When does the well e^(−r) − e^(−3r)/2 first bind in the s wave? Pointwise and averaged bounds

Take H = −∇² − g v(r) (ħ = 1, mass ½) in the continuum in three dimensions, with v(r) = e^(−r) − e^(−3r)/2. Bound states with ℓ = 0 appear at g = g₁, g₂, …. Write the radial function at zero energy as f/r, and bound g₁ by iterating from f₀ = 1. Compare the start 1 − e^(−3r), and the case of v multiplied by e^(−r).

Bounds are rounded outwards (lower ones down, upper ones up), and Temple's parameter ρ is rounded down. Errors and gaps come from the printed numbers.

Let h = Gf be the bounded solution of −h″ = v f with h(0) = 0. G has a positive kernel and eigenvalues 1/gⱼ, so g₁ lies between the extremes of f/Gf for any positive f (Collatz–Wielandt). Put fₙ₊₁ = Gfₙ.

v f₀ = e^(−r) − e^(−3r)/2
f₁ = 17/18 − e^(−r) + e^(−3r)/18
f₀/f₁ has its minimum 1/(17/18) = 18/17 ≈ 1.0588 at r = ∞, and diverges at r = 0. Indeed f₀ − (18/17)f₁ = z(18 − z²)/17 ≥ 0, with z = e^(−r).
v f₁ = 17e^(−r)/18 − e^(−2r) − 17e^(−3r)/36 + 5e^(−4r)/9 − e^(−6r)/36
f₂ = 73/108 − 17e^(−r)/18 + e^(−2r)/4 + 17e^(−3r)/324 − 5e^(−4r)/144 + e^(−6r)/1296
f₁/f₂ has its minimum (17/18)/(73/108) = 102/73 ≈ 1.3973 at r = ∞, and has its maximum, from the slopes, (5/6)/(91/216) = 180/91 ≈ 1.9780 at r = 0. Indeed f₁ − (102/73)f₂ = z(1 − z)(5040 − 468z − 748z² + 17z³ + 17z⁴)/15768 ≥ 0, with z = e^(−r).
v f₂ = 73e^(−r)/108 − 17e^(−2r)/18 − 19e^(−3r)/216 + 85e^(−4r)/162 − 23e^(−5r)/144 − 17e^(−6r)/648 + 47e^(−7r)/2592 − e^(−9r)/2592
f₃ = 29325071/64297800 − 73e^(−r)/108 + 17e^(−2r)/72 + 19e^(−3r)/1944 − 85e^(−4r)/2592 + 23e^(−5r)/3600 + 17e^(−6r)/23328 − 47e^(−7r)/127008 + e^(−9r)/209952
f₂/f₃ has its minimum (73/108)/(29325071/64297800) = 43460550/29325071 ≈ 1.4820 at r = ∞, and has its maximum, from the slopes, (91/216)/(55477/204120) = 85995/55477 ≈ 1.5501 at r = 0. Then f₄ is found in the same way, but not written out.

G is symmetric, so aᵢ₊ⱼ = ∫₀^∞ v fᵢ fⱼ dr depends only on i + j, and each aₖ/aₖ₊₁ is a Rayleigh quotient above g₁.
a₀ = 1 − 1/6 = 5/6 ≈ 0.8333333
a₁ = 17/18 − 1/2 − 17/108 + 5/36 − 1/216 = 91/216 ≈ 0.4212963, a₀/a₁ = 180/91 ≈ 1.978022
a₂ = 73/108 − 17/36 − 19/648 + 85/648 − 23/720 − 17/3888 + 47/18144 − 1/23328 = 55477/204120 ≈ 0.2717862, a₁/a₂ = 85995/55477 ≈ 1.550102
a₃ = 10570003/58786560 ≈ 0.1798031, a₂/a₃ = 15977376/10570003 ≈ 1.511577
a₄ ≈ 0.1194151, a₃/a₄ ≈ 1.505698

Temple's inequality needs a number ρ ≤ g₂. Here Tr G = ∫ r v dr = 17/18 ≈ 0.94444, so g₁ ≤ a₁/a₂ ≤ 1.551 gives g₂ ≥ 1/(17/18 − 1/1.551) ≥ 3.33. With ρ = 3.33, g₁ ≥ (ρaₖ₊₁ − aₖ)/(ρaₖ₊₂ − aₖ₊₁) if the numerator is positive, and k = 0 gives about 0.569583/0.483752. The row for fₙ gives the extremes of fₙ₋₁/fₙ, and then Temple's lower and Rayleigh's upper bound from the unrounded moments up to a₂ₙ, each pair with its relative gap.

iterate | least ratio | greatest | gap/g₁ | Temple | Rayleigh | gap/g₁
f₁ | 1.05 | none | open | 1.17 | 1.551 | 25%
f₂ | 1.39 | 1.98 | 39% | 1.5008 | 1.5057 | 0.33%
f₃ | 1.482 | 1.551 | 4.6% | 1.50436 | 1.504514 | 0.010%
f₄ | 1.5001 | 1.5116 | 0.76% | 1.5044711 | 1.5044760 | 0.00033%

A validated node count gives 1.50447466 < g₁ < 1.50447467, and g₂ ≈ 8.304. Measured from the middle of that interval, the last step divided the least ratio's error by 5.1 and Rayleigh's by 29. Knowing g₂ ≥ 8.3 would raise Temple's bound at f₂ to 1.504394, and cut its error from 0.24% to 0.0054%.

Starting instead from f₀ = 1 − e^(−3r):
v f₀ = e^(−r) − e^(−3r)/2 − e^(−4r) + e^(−6r)/2
f₁ = 43/48 − e^(−r) + e^(−3r)/18 + e^(−4r)/16 − e^(−6r)/72
f₀/f₁ has its minimum 1/(43/48) = 48/43 ≈ 1.1163 at r = ∞, and has its maximum, from the slopes, 3/(2/3) = 9/2 = 4.5 at r = 0. Indeed f₀ − (48/43)f₁ = z(1 − z)(144 + 144z + 7z² − 2z³ − 2z⁴)/129 ≥ 0, with z = e^(−r).
v f₁ = 43e^(−r)/48 − e^(−2r) − 43e^(−3r)/96 + 5e^(−4r)/9 + e^(−5r)/16 − e^(−6r)/36 − 13e^(−7r)/288 + e^(−9r)/144
f₂ = 564106/893025 − 43e^(−r)/48 + e^(−2r)/4 + 43e^(−3r)/864 − 5e^(−4r)/144 − e^(−5r)/400 + e^(−6r)/1296 + 13e^(−7r)/14112 − e^(−9r)/11664
f₁/f₂ has its minimum (43/48)/(564106/893025) = 12800025/9025696 ≈ 1.4182 at r = ∞, and has its maximum, from the slopes, (2/3)/(8791/22680) = 15120/8791 ≈ 1.7199 at r = 0. Indeed f₁ − (12800025/9025696)f₂ = z(1 − z)(703006002 − 218595798z − 257651687z² + 32811091z³ + 42027109z⁴ + 3079875z⁵ − 316050z⁶ − 316050z⁷)/2599400448 ≥ 0, with z = e^(−r).
a₀ = 1 − 1/6 − 1/2 + 1/6 + 1/7 − 1/18 = 37/63 ≈ 0.5873016
a₁ = 25993/72576 ≈ 0.3581487, a₀/a₁ = 42624/25993 ≈ 1.639826
a₂ = 2740139/11675664 ≈ 0.2346881, a₁/a₂ = 33452991/21921112 ≈ 1.526063
So a₁/a₂ gives g₁ ≤ 1.527, an error of 1.5% instead of 3.1%, and f₁/f₂ lies between 1.418 and 1.72, a gap of 20% instead of 39%.

For v multiplied by e^(−r), from f₀ = 1:
v f₀ = e^(−2r) − e^(−4r)/2
f₁ = 7/32 − e^(−2r)/4 + e^(−4r)/32
f₀/f₁ has its minimum 1/(7/32) = 32/7 ≈ 4.5714 at r = ∞, and diverges at r = 0. Indeed f₀ − (32/7)f₁ = z²(8 − z²)/7 ≥ 0, with z = e^(−r).
v f₁ = 7e^(−2r)/32 − 23e^(−4r)/64 + 5e^(−6r)/32 − e^(−8r)/64
f₂ = 1339/36864 − 7e^(−2r)/128 + 23e^(−4r)/1024 − 5e^(−6r)/1152 + e^(−8r)/4096
f₁/f₂ has its minimum (7/32)/(1339/36864) = 8064/1339 ≈ 6.0224 at r = ∞, and has its maximum, from the slopes, (3/8)/(67/1536) = 576/67 ≈ 8.5970 at r = 0. Indeed f₁ − (8064/1339)f₂ = z²(1 − z²)(3400 − 1057z² + 63z⁴)/42848 ≥ 0, with z = e^(−r).
a₀ = 1/2 − 1/8 = 3/8 = 0.375
a₁ = 7/64 − 23/256 + 5/192 − 1/512 = 67/1536 ≈ 0.04361979, a₀/a₁ = 576/67 ≈ 8.597015
a₂ = 1339/73728 − 5371/294912 + 17/2048 − 287/147456 + 89/368640 − 1/98304 = 803/122880 ≈ 0.006534831, a₁/a₂ = 5360/803 ≈ 6.674969
a₃ ≈ 0.00100430509, a₂/a₃ = 25901568/3980681 ≈ 6.506818
a₄ = 842267/5435817984 ≈ 0.0001549476, a₃/a₄ ≈ 6.481578
Tr G = 7/32 = 0.21875 and g₁ ≤ a₁/a₂ ≤ 6.675 allow ρ = 14.5. Temple's quotient at f₂ is about 0.00802759/0.00124244, so the moments give 6.461 ≤ g₁ ≤ 6.4816, while f₁/f₂ lies between 6.02 and 8.60. These gaps are 0.32% and 40% of the node count's g₁ ≈ 6.476.